Proving the ground-state spin of a seven-site cluster with 11 bonds as a hopping varies

The seven sites have one orbital each, and the 11 bonds are 1–2–…–7, 1–4, 1–5, 1–7, 2–7 and 3–6. The Hamiltonian is H = −t Σ hᵢⱼ + U Σ nᵢ↑nᵢ↓, where hᵢⱼ = Σσ (c†ᵢσ cⱼσ + h.c.) hops along a bond. Here t = −1 and U = 4, so energies are in units of |t|.

Let H(λ) be this Hamiltonian with the hopping on 2–3, 3–4, 5–6 and 6–7 multiplied by λ. E(S) is the finite model's lowest energy with eight electrons and total spin S. Which spin is lowest at each point of 0.8 ≤ λ ≤ 2?

Lower bounds are rounded down, intervals where the spin is proved are rounded inwards, and those that contain a crossing outwards. Percentages come from the printed intervals.

Values on a grid prove nothing in between, but each E is a minimum of functions linear in λ, and so is concave. It therefore lies above the chord through any two lower bounds, between their points, and below the straight line ⟨H(λ)⟩ of any one trial state, whose slope is that state's hopping energy on the scaled bonds per unit λ. The lower bounds below come from verified Cholesky factorizations (the numbers of multiplets are 490 for S = 0 and 588 for S = 1; 1.7 s in all), and the lines from the lowest state at each point, rounded upwards.

λ | E(0) ≥ | line above E(0) | E(1) ≥ | line above E(1) | other spins ≥
0.8 | −2.2364 | −1.364 − 1.0903λ | −1.8955 | −0.23 − 2.0818λ | −0.8209
1.15 | −2.7456 | −0.5062 − 1.9472λ | −2.7345 | 0.3593 − 2.6901λ | −1.6842
1.165 | −2.7753 | −0.4381 − 2.006λ | −2.7750 | 0.3859 − 2.7131λ | −1.7254
1.2 | −2.8480 | −0.2642 − 2.153λ | −2.8709 | 0.448 − 2.7656λ | −1.8229
1.3 | −3.0869 | 0.3452 − 2.64λ | −3.1547 | 0.625 − 2.9073λ | −2.1110
1.4 | −3.4062 | 2.5528 − 4.2563λ | −3.4520 | 0.7991 − 3.0364λ | −2.4126
1.438 | −3.5690 | 2.6263 − 4.3082λ | −3.5682 | 0.8639 − 3.082λ | −2.5305
1.5 | −3.8386 | 2.7438 − 4.3881λ | −3.7615 | 0.9677 − 3.1527λ | −2.7266
2 | −6.1618 | 3.5552 − 4.8584λ | −6.0087 | 3.9313 − 4.9699λ | −4.4394

The lines above E(0) from λ = 1.5 and 2 meet at λ ≈ 1.72528, at a height of −4.8269. The nearest rival chord, under E(1), is at −4.7740 there and clears both ends too, so S = 0 on that whole interval. Between λ = 1.5 and 1.438, the chord under E(1) minus the line 2.7438 − 4.3881λ above E(0) goes from 0.07685 to −0.0019122, which gives S = 0 from 1.5 down to 1.440. Between λ = 1.4 and 1.438, the chord under E(0) minus the line 0.7991 − 3.0364λ above E(1) goes from 0.04566 to −0.0017568, which gives S = 1 from 1.4 up to 1.436. The points were chosen one at a time, each near the middle of a long stretch that was still open. Using every interval's chords and the lines from its two ends, they decide this much:

point added | proved | share of the range left open
0.8 and 2 | S = 0 on (0.8, 0.94) and (1.9, 2) | 80%
1.5 | S = 0 on (0.8, 1.01) and (1.46, 2) | 38%
1.2 | S = 0 on (0.8, 1.11) and (1.45, 2); S = 1 on (1.19, 1.24) | 24%
1.3 | S = 0 on (0.8, 1.119) and (1.444, 2); S = 1 on (1.182, 1.379) | 11%
1.4 | S = 0 on (0.8, 1.119) and (1.44, 2); S = 1 on (1.182, 1.435) | 5.7%
1.15 | S = 0 on (0.8, 1.164) and (1.44, 2); S = 1 on (1.168, 1.435) | 0.75%
1.438 | S = 0 on (0.8, 1.164) and (1.4375, 2); S = 1 on (1.1676, 1.4371) | 0.33%
1.165 | S = 0 on (0.8, 1.16512) and (1.43745, 2); S = 1 on (1.16569, 1.43718) | 0.070%

The singlet and the triplet cross somewhere in 1.16512 ≤ λ ≤ 1.16569. At λ = 1.165 their lines' slopes are −2.006 and −2.7131, so raising λ favours the triplet. The triplet and the singlet cross somewhere in 1.43718 ≤ λ ≤ 1.43745. At λ = 1.438 their lines' slopes are −3.082 and −4.3082, so raising λ favours the singlet.